LiH₃⁵⁺ as a zigzag, lowest π state: a lower bound from the local energy of a combination of Slater functions

An electron moves around these fixed nuclei, with positions (x, y, z) in bohr:
  1: charge 3 at (0.6, 0.21, 0)
  2: charge 1 at (−2.1, −2.24, 0)
  3: charge 1 at (−5.7, −0.44, 0)
  4: charge 1 at (−8.4, −2.89, 0)
E is the lowest level that is odd in z. In atomic units, without the constant repulsion between the nuclei, H = −∇²/2 + V, where V is the sum over the nuclei of −(charge)/(distance from the nucleus). The lowest such state is χ = z times a positive function, as it has no nodes beyond those that its symmetry forces. Since ∇²χ = 0, ∇²(χf) = χΔf, where Δf = ∇²f + 2∇χ·∇f/χ.
A variational calculation with many Gaussians gives E ≈ −1.6546 (computed). The task is to prove a lower bound without a basis set.

Terms that are alike share a coefficient, and are written as sums:
  Σ is over all the nuclei
  Σ_A is over nucleus 1
  Σ_B is over nucleus 2
  Σ_D is over nucleus 4
  Σ_K is over the pair (1, 2), 3.6 apart
  Σ_L is over the pair (3, 4), 3.6 apart
  Σ_M is over the pair (2, 3), 4.0 apart
Inside a sum, a is the electron's distance from the first nucleus and b from the second. So |∇a| = 1 and Δa = 4/a, and c = ∇a·∇b is the cosine of the angle between the directions to the two nuclei. Also r² = x² + y² + z².

For a positive function P, which may have cusps but no kink across a surface, the local energy of φ = χP is
  W = Hφ/φ = V − ΔP/(2P).
For any state ψ of this symmetry, integration by parts gives ⟨ψ|H − W|ψ⟩ = ∫|∇ψ − ψ∇φ/φ|²/2 ≥ 0, so E ≥ inf W (Barta's inequality). If P is a linear combination of fixed functions, W ≥ a given bound is one linear constraint on the coefficients for each point, so the best bound comes from linear programs, and needs no integrals. Only a few constraints are active. Adding a multiple of f to P changes W at the rate ((V − W)f − Δf/2)/P. The sum of these rates, weighted by the active constraints' Lagrange multipliers, is the rate at which the best bound starts to change, so it gives the coefficient's sign. The exception is an f that outgrows P far away, as a negative coefficient would then make P negative. Limits are for ε → 0⁺. Where W diverges, the constraint is that its leading coefficient is not negative, and the rates are those of that coefficient. The rates use the printed coefficients. Multipliers and optimized values are only computed. The multipliers add up to 1, apart from those where W diverges, and negligible ones are left out. “Proved” means that P > 0 and W ≥ the bound were verified for all configurations by interval arithmetic on boxes, with 1/r as a coordinate far away, and with each pole bounded through its coefficient. Proved bounds are rounded down, and the gaps and their percentages come from the bounds and E as printed.

Far away, W tends to −k²/2 if P falls off as exp(−kr), so the bound can only approach E if k ≤ √(−2E) ≈ 1.82. Start with equal orbitals on all the nuclei, P = Σ(exp(−1.5a)). At a nucleus, W has a pole with coefficient 3/P minus the charge. For one nucleus of each kind:
  nucleus 1: P ≈ 1.004, coefficient −0.012
  nucleus 2: P ≈ 1.007, coefficient 1.979
  nucleus 3: P ≈ 1.007, coefficient 1.979
  nucleus 4: P ≈ 1.004, coefficient 1.988
A negative pole leaves W unbounded below, so this gives no bound.

Each new term comes from a scan of simple ones, with exponents and constants sized from the variational calculation. Every candidate in turn is added, with all the coefficients roughly optimized, and is set aside if that fails or makes them very large. One of the rest is picked by how close its bound comes to the computed E, with a penalty for a long formula. The other candidates shown are sampled afterwards, favouring those that gain, but leaving out any that beat it or nearly tie. Pairs of the candidates shown are tried too, though some may be skipped. A pair is kept only if it looks clearly better than those tried that include the term picked and have no tiny coefficient. The search also tries dropping a term that it added earlier. These tries are reported only when they are adopted.

Round 1. About 130 candidates are tried for a term βf, including these:
  f = Σ_K(exp(−2a − 2b)), Δf = Σ_K((−8/a − 8/b + 8 + 8c) exp(−2a − 2b)).
  f = Σ_M((b² − a²) exp(−2b)), Δf = Σ_M((8a²/b − 16b − 4a² + 8ac + 4b²) exp(−2b)).
  f = exp(−1.5√(5 + r²)), Δf = (2.25r²/(5 + r²) + 1.5r²/((5 + r²)√(5 + r²)) − 7.5/√(5 + r²)) exp(−1.5√(5 + r²)).
  f = Σ_M((b² − a²) exp(−4b)), Δf = Σ_M((16a²/b − 32b − 16a² + 16ac + 16b²) exp(−4b)).
With all the coefficients optimized again:
  f | best β | bound
  Σ_K(exp(−2a − 2b)) | 24 | −1.98
  Σ_M((b² − a²) exp(−2b)) | no bound
  exp(−1.5√(5 + r²)) | −0.14 | −2.10
  Σ_M((b² − a²) exp(−4b)) | no bound
Keep Σ_K(exp(−2a − 2b)), so that P = Σ(exp(−1.5a)) + β Σ_K(exp(−2a − 2b)).
With β = 20, E ≥ −1.99 is proved, which leaves a gap of 0.34 to the computed E.
At the optimum, the active constraint is:
  (1) (−1.56, 0.25, 0.02), 2.2 from nucleus 1: multiplier 1

Round 2. About 130 candidates are tried for a term γf, including these:
  f = exp(−1.5√(5 + r²)).
  f = Σ_L(exp(−1.5b)/(5 + a)), Δf = Σ_L((−6/(b(5 + a)) + 2.25/(5 + a) − 4/(a(5 + a)²) + 3c/(5 + a)² + 2/(5 + a)³) exp(−1.5b)).
  f = Σ_K(exp(−1.2a − 0.3b)), Δf = Σ_K((−4.8/a − 1.2/b + 0.09(17 + 8c)) exp(−1.2a − 0.3b)).
  f = x exp(−1.5√(5 + r²))/(5 + r²), Δf = (−10.5x/((5 + r²)√(5 + r²)) − 14x/(5 + r²)² + 2.25r²x/(5 + r²)² + 7.5r²x/((5 + r²)²√(5 + r²)) + 8r²x/(5 + r²)³) exp(−1.5√(5 + r²)).
  f = x² exp(−1.5√(2 + r²))/(2 + r²), Δf = (2/(2 + r²) − 13.5x²/((2 + r²)√(2 + r²)) − 18x²/(2 + r²)² + 2.25r²x²/(2 + r²)² + 7.5r²x²/((2 + r²)²√(2 + r²)) + 8r²x²/(2 + r²)³) exp(−1.5√(2 + r²)).
  f = Σ_K(b exp(−1.5a)), Δf = Σ_K((4/b − 6b/a + 2.25b − 3c) exp(−1.5a)). It outgrows P far away, so γ ≥ 0.
  f = y² exp(−2√(5 + r²)), Δf = (2 + 4r²y²/(5 + r²) + 2r²y²/((5 + r²)√(5 + r²)) − 18y²/√(5 + r²)) exp(−2√(5 + r²)).
With all the coefficients optimized again:
  f | rate at (1) | best γ | bound
  exp(−1.5√(5 + r²)) | 0.19 | 0.35 | −1.94
  Σ_L(exp(−1.5b)/(5 + a)) | −0.000021 | no gain (meaning under about 1% of what is left to gain)
  Σ_K(exp(−1.2a − 0.3b)) | 0.26 | 0.17 | −1.96
  x exp(−1.5√(5 + r²))/(5 + r²) | −0.089 | −1.3 | −1.89
  x² exp(−1.5√(2 + r²))/(2 + r²) | 0.87 | 0.15 | −1.91
  Σ_K(b exp(−1.5a)) | −0.51 | no gain
  y² exp(−2√(5 + r²)) | −0.055 | −0.37 | −1.96
Keep x exp(−1.5√(5 + r²))/(5 + r²), so that P = Σ(exp(−1.5a)) + β Σ_K(exp(−2a − 2b)) + γx exp(−1.5√(5 + r²))/(5 + r²).
With γ = −1.3 and β = 40, E ≥ −1.89 is proved, which leaves a gap of 0.24.
At the optimum, the active constraints are:
  (1) (0.07, −1.32, 1.22), 2.0 from nucleus 1: multiplier 0.96
  (2) (−1.9, 0.3, 0), 2.5 from nuclei 1 and 2: multiplier 0.04

Round 3. So far k = 1.5. Try other values in P = Σ(exp(−ka)) + β Σ_K(exp(−2a − 2b)) + γx exp(−k√(5 + r²))/(5 + r²), optimizing the coefficients for each:
  k = 1.3: −2.398
  k = 1.4: −2.071
  k = 1.5: −1.886
  k = 1.7: −2.020
  k = 1.8: −2.109
So k stays at 1.5.

Round 4. About 130 candidates are tried for a term δf, including these:
  f = Σ_D(a³ exp(−1.5a)), Δf = Σ_D((18a − 15a² + 2.25a³) exp(−1.5a)). It outgrows P far away, so δ ≥ 0.
  f = y² exp(−1.5√(2 + r²))/(2 + r²), Δf = (2/(2 + r²) − 13.5y²/((2 + r²)√(2 + r²)) − 18y²/(2 + r²)² + 2.25r²y²/(2 + r²)² + 7.5r²y²/((2 + r²)²√(2 + r²)) + 8r²y²/(2 + r²)³) exp(−1.5√(2 + r²)).
  f = Σ_L(exp(−1.5a − 0.75b)), Δf = Σ_L((−6/a − 3/b + 2.8125 + 2.25c) exp(−1.5a − 0.75b)).
  f = Σ_K(exp(−0.3a − 1.2b)), Δf = Σ_K((−1.2/a − 4.8/b + 0.09(17 + 8c)) exp(−0.3a − 1.2b)).
  f = Σ_K(exp(−1.5a)/(1 + b)), Δf = Σ_K((−6/(a(1 + b)) + 2.25/(1 + b) − 4/(b(1 + b)²) + 3c/(1 + b)² + 2/(1 + b)³) exp(−1.5a)).
  f = Σ_L(a exp(−1.5b)), Δf = Σ_L((4/a − 6a/b + 2.25a − 3c) exp(−1.5b)). It outgrows P far away, so δ ≥ 0.
With all the coefficients optimized again:
  f | rates at (1), (2) | weighted sum | best δ | bound
  Σ_D(a³ exp(−1.5a)) | −0.013, −0.049 | −0.014 | no gain
  y² exp(−1.5√(2 + r²))/(2 + r²) | 0.26, −0.074 | 0.25 | 0.25 | −1.847
  Σ_L(exp(−1.5a − 0.75b)) | −0.0000056, −0.00040 | −0.000021 | no gain
  Σ_K(exp(−0.3a − 1.2b)) | 0.082, 0.14 | 0.084 | 0.63 | −1.865
  Σ_K(exp(−1.5a)/(1 + b)) | 0.059, 0.016 | 0.057 | 10 | −1.759
  Σ_L(a exp(−1.5b)) | −0.00016, −0.00079 | −0.00019 | no gain
Keep Σ_K(exp(−1.5a)/(1 + b)), so that P = Σ(exp(−1.5a)) + β Σ_K(exp(−2a − 2b)) + γx exp(−1.5√(5 + r²))/(5 + r²) + δ Σ_K(exp(−1.5a)/(1 + b)).
With δ = 10, γ = −13 and β = −50, E ≥ −1.76 is proved, which leaves a gap of 0.11.
At the optimum, the active constraints are:
  (1) (−3, 0.3, 0), 2.7 from nucleus 2: multiplier 0.58
  (2) (1.5, −2.2, 0), 2.6 from nucleus 1: multiplier 0.4
  (3) (−0.9, −1.3, 0), 1.5 from nucleus 2: multiplier 0.02

Round 5. About 130 candidates are tried for a term ηf, including these:
  f = Σ_B(a² exp(−1.5a)), Δf = Σ_B((10 − 12a + 2.25a²) exp(−1.5a)). It outgrows P far away, so on its own it needs η ≥ 0.
  f = Σ_K((a + b)² exp(−0.75a − 0.75b)), Δf = Σ_K((8(a + b)/a − 3(a + b)²/a + 8(a + b)/b − 3(a + b)²/b + 4(1 + c) − 6(1 + c)(a + b) + 1.125(1 + c)(a + b)²) exp(−0.75a − 0.75b)). It outgrows P far away, so on its own it needs η ≥ 0.
  f = Σ_M((a + b) exp(−0.75a − 0.75b)), Δf = Σ_M((4/a + 4/b − 9 − 3a/b − 3b/a + 1.125a + 1.125b − 3c + 1.125ac + 1.125bc) exp(−0.75a − 0.75b)). It outgrows P far away, so on its own it needs η ≥ 0.
  f = Σ_A(a exp(−4a)), Δf = Σ_A((4/a − 24 + 16a) exp(−4a)).
  f = Σ_K(exp(−1.2a − 0.3b)).
  f = Σ_A(exp(−1.5a)/(5 + a)), Δf = Σ_A((−6/(a(5 + a)) + 2.25/(5 + a) − 4/(a(5 + a)²) + 3/(5 + a)² + 2/(5 + a)³) exp(−1.5a)).
With all the coefficients optimized again:
  f | rates at (1), (2), (3) | weighted sum | best η | bound
  Σ_B(a² exp(−1.5a)) | 0.97, 0.22, 0.0035 | 0.65 | 0.081 | −1.725
  Σ_K((a + b)² exp(−0.75a − 0.75b)) | 2.5, 2.8, −0.57 | 2.6 | 0.016 | −1.731
  Σ_M((a + b) exp(−0.75a − 0.75b)) | 0.90, −0.0098, −0.032 | 0.52 | 0.13 | −1.729
  Σ_A(a exp(−4a)) | −0.00016, −0.0050, −0.0050 | −0.0022 | no gain
  Σ_K(exp(−1.2a − 0.3b)) | 0.0034, 0.072, 0.076 | 0.032 | 0.47 | −1.746
  Σ_A(exp(−1.5a)/(5 + a)) | −0.0033, 0.00035, −0.0091 | −0.0020 | −1.0 | −1.757
Some of their pairs, including the one that looked best, as ηf + ζg:
  f | g | best η, ζ | bound
  Σ_K((a + b)² exp(−0.75a − 0.75b)) | Σ_M((a + b) exp(−0.75a − 0.75b)) | 0.0053, 0.087 | −1.725
  Σ_K((a + b)² exp(−0.75a − 0.75b)) | Σ_A(exp(−1.5a)/(5 + a)) | 0.064, 12 | −1.712
  Σ_K(exp(−1.2a − 0.3b)) | Σ_A(exp(−1.5a)/(5 + a)) | 3.8, 12 | −1.725
  Σ_B(a² exp(−1.5a)) | Σ_K(exp(−1.2a − 0.3b)) | 0.12, −0.22 | −1.724
Keep Σ_K((a + b)² exp(−0.75a − 0.75b)) and Σ_A(exp(−1.5a)/(5 + a)), so that P = Σ(exp(−1.5a)) + β Σ_K(exp(−2a − 2b)) + γx exp(−1.5√(5 + r²))/(5 + r²) + δ Σ_K(exp(−1.5a)/(1 + b)) + η Σ_K((a + b)² exp(−0.75a − 0.75b)) + ζ Σ_A(exp(−1.5a)/(5 + a)).
With ζ = 10, η = 0.06, δ = 11, γ = −7 and β = −20, E ≥ −1.714 is proved, which leaves a gap of 0.059.

In all, P = Σ(exp(−1.5a)) − 20 Σ_K(exp(−2a − 2b)) − 7x exp(−1.5√(5 + r²))/(5 + r²) + 11 Σ_K(exp(−1.5a)/(1 + b)) + 0.06 Σ_K((a + b)² exp(−0.75a − 0.75b)) + 10 Σ_A(exp(−1.5a)/(5 + a))
gives E ≥ −1.714. The gap is 3.6% of the binding energy, −E.